Rydberg blockade on a 14-site patch of the kagome lattice, at detuning Δ = 1

14 atoms sit on a triangular grid of spacing 1 (dots are empty):
 1   2   3   4   5   6
   7   .   .   .   8
 9  10  11  12  13  14
A radius of 1.3 blockades 18 pairs: 1–2, 1–7, 2–3, 2–7, 3–4, 4–5, 5–6, 5–8, 6–8, 7–9, 7–10, 8–13, 8–14, 9–10, 10–11, 11–12, 12–13, 13–14. No such pair may be doubly excited. In units of half the Rabi frequency, H = −Σ σˣᵢ − Δk on the allowed configurations, where k counts excited atoms and Δ = 1. Bound the lowest energy E₀.

Bounds, including those on Hψ/ψ, ⟨k⟩ and the cliques' levels, are rounded outwards (lower ones down, upper ones up). Widths come from the printed bounds.

Keeping the blockade only inside the cliques {1,2}, {3,4}, {5,6}, {7,9,10}, {8,13,14}, {11,12} enlarges the space, which can only lower the energy. Each clique is then a superatom whose drive grows as √size, with lowest level −(1 + √(1 + 4×3))/2 > −2.303 and −(1 + √(1 + 4×2))/2 = −2, so E₀ ≥ −2×2.303 − 4×2 = −12.606.

Off-diagonal elements are ≤ 0, so E₀ ≥ min Hψ/ψ for any ψ > 0 (Barta). The N(k) configurations with k excitations leave at most F(k) atoms free to be excited. Take ψ = 0.9ᵏ. Then Hψ/ψ (last column) is lowest for an excited set that leaves the most free:
k | N | such a set | its free atoms | F | −k/0.9 − k − 0.9F ≥
0 | 1 | {} | {1…14} | 14 | −12.6
1 | 14 | {1} | {3,4,5,6,8…14} | 11 | −12.02
2 | 73 | {1,3} | {5,6,8…14} | 9 | −12.33
3 | 176 | {1,3,9} | {5,6,8,11,12,13,14} | 7 | −12.64
4 | 200 | {1,3,9,11} | {5,6,8,13,14} | 5 | −12.95
5 | 98 | {1,3,5,9,11} | {13,14} | 2 | −12.36
6 | 16 | {1,3,5,9,11,13} | {} | 0 | −12.67
So this ψ gives E₀ ≥ −12.95. From above, ψ = 0.95ᵏ weights the rows by N×0.9025ᵏ ≈ 1, 12.6, 59.5, 129, 133, 58.7, 8.65. The unrounded weights give ⟨k⟩ ≥ 3.467, so E₀ ≤ −(1 + 2/0.95)⟨k⟩ ≤ −10.76.

Now let ψ be any function of k. Barta gives E₀ ≥ −12.63 if every ratio r(k) = ψ(k+1)/ψ(k) has F(k)r(k) ≤ 12.63 − k − k/r(k−1). Rounding each down:
  r(0) = 12.63/14 → 0.9021
  r(1) = (12.63 − 1 − 1/0.9021)/11 → 0.9564
  r(2) = (12.63 − 2 − 2/0.9564)/9 → 0.9487
  r(3) = (12.63 − 3 − 3/0.9487)/7 → 0.9239
  r(4) = (12.63 − 4 − 4/0.9239)/5 → 0.8601
  r(5) = (12.63 − 5 − 5/0.8601)/2 → 0.9083
and finally 12.63 − 6 − 6/0.9083 ≈ 0.024 ≥ 0. This is a tridiagonal eigenproblem with squared off-diagonals (k+1)F(k) = 14, 22, 27, 28, 25, 12. Rayleigh's upper bound replaces F(k) by its mean (k+1)N(k+1)/N(k), giving 14, 2²×73/14 ≈ 20.9, 3²×176/73 ≈ 21.7, 4²×200/176 ≈ 18.2, 5²×98/200 ≈ 12.3, 6²×16/98 ≈ 5.88.

Or each excited atom brings its own factor:
atoms | neighbours | factor | true occupation ≈
1, 6, 9, 14 | 1: {2,7} | 0.95 | 0.51
3, 4, 11, 12 | 3: {2,4} | 1 | 0.32
2, 5, 10, 13 | 2: {1,3,7} | 0.95 | 0.12
7, 8 | 7: {1,2,9,10} | 0.32 | 0.02
Of the 578 configurations, none is worse than the first of these three:
  {7,8} excited, {3,4,11,12} free: −2 − 2/0.32 − 4×1 ≥ −12.250
  {3,7,8} excited, {11,12} free: −3 − 1/1 − 2/0.32 − 2×1 ≥ −12.250
  {3,7,8,11} excited, none free: −4 − 2/1 − 2/0.32 ≥ −12.250
So E₀ ≥ −12.250, against −12.95 with one factor.

Barta's and Rayleigh's bounds, each optimized separately, with parameters counted after symmetry and widths relative to the 5.2576 that driving provably gains below −6:
  ψ(k), from the two tridiagonal eigenvalues (6 parameters): [−12.6281, −10.8080], 35%
  a factor per excited atom (4 parameters): [−12.2221, −11.1977], 19%
  × a function of k (9 parameters): [−12.0061, −11.2033], 15%
  × a factor per free atom (12 parameters): [−11.4692, −11.2518], 4.1%
  × pair factors at distance 2 in the blockade graph (15 parameters): [−11.4478, −11.2524], 3.7%
  eigenvector (all 578 configurations): [−11.2577, −11.2576]

Elsewhere ψ(k) gives [−3.04, −2.95] at Δ = −4, [−9.11, −7.86] at Δ = 0, [−16.91, −14.93] at Δ = 2 and [−120.61, −120.29] at Δ = 20. For large Δ the ends approach −6Δ − 12/Δ and −6Δ − 5.88/Δ.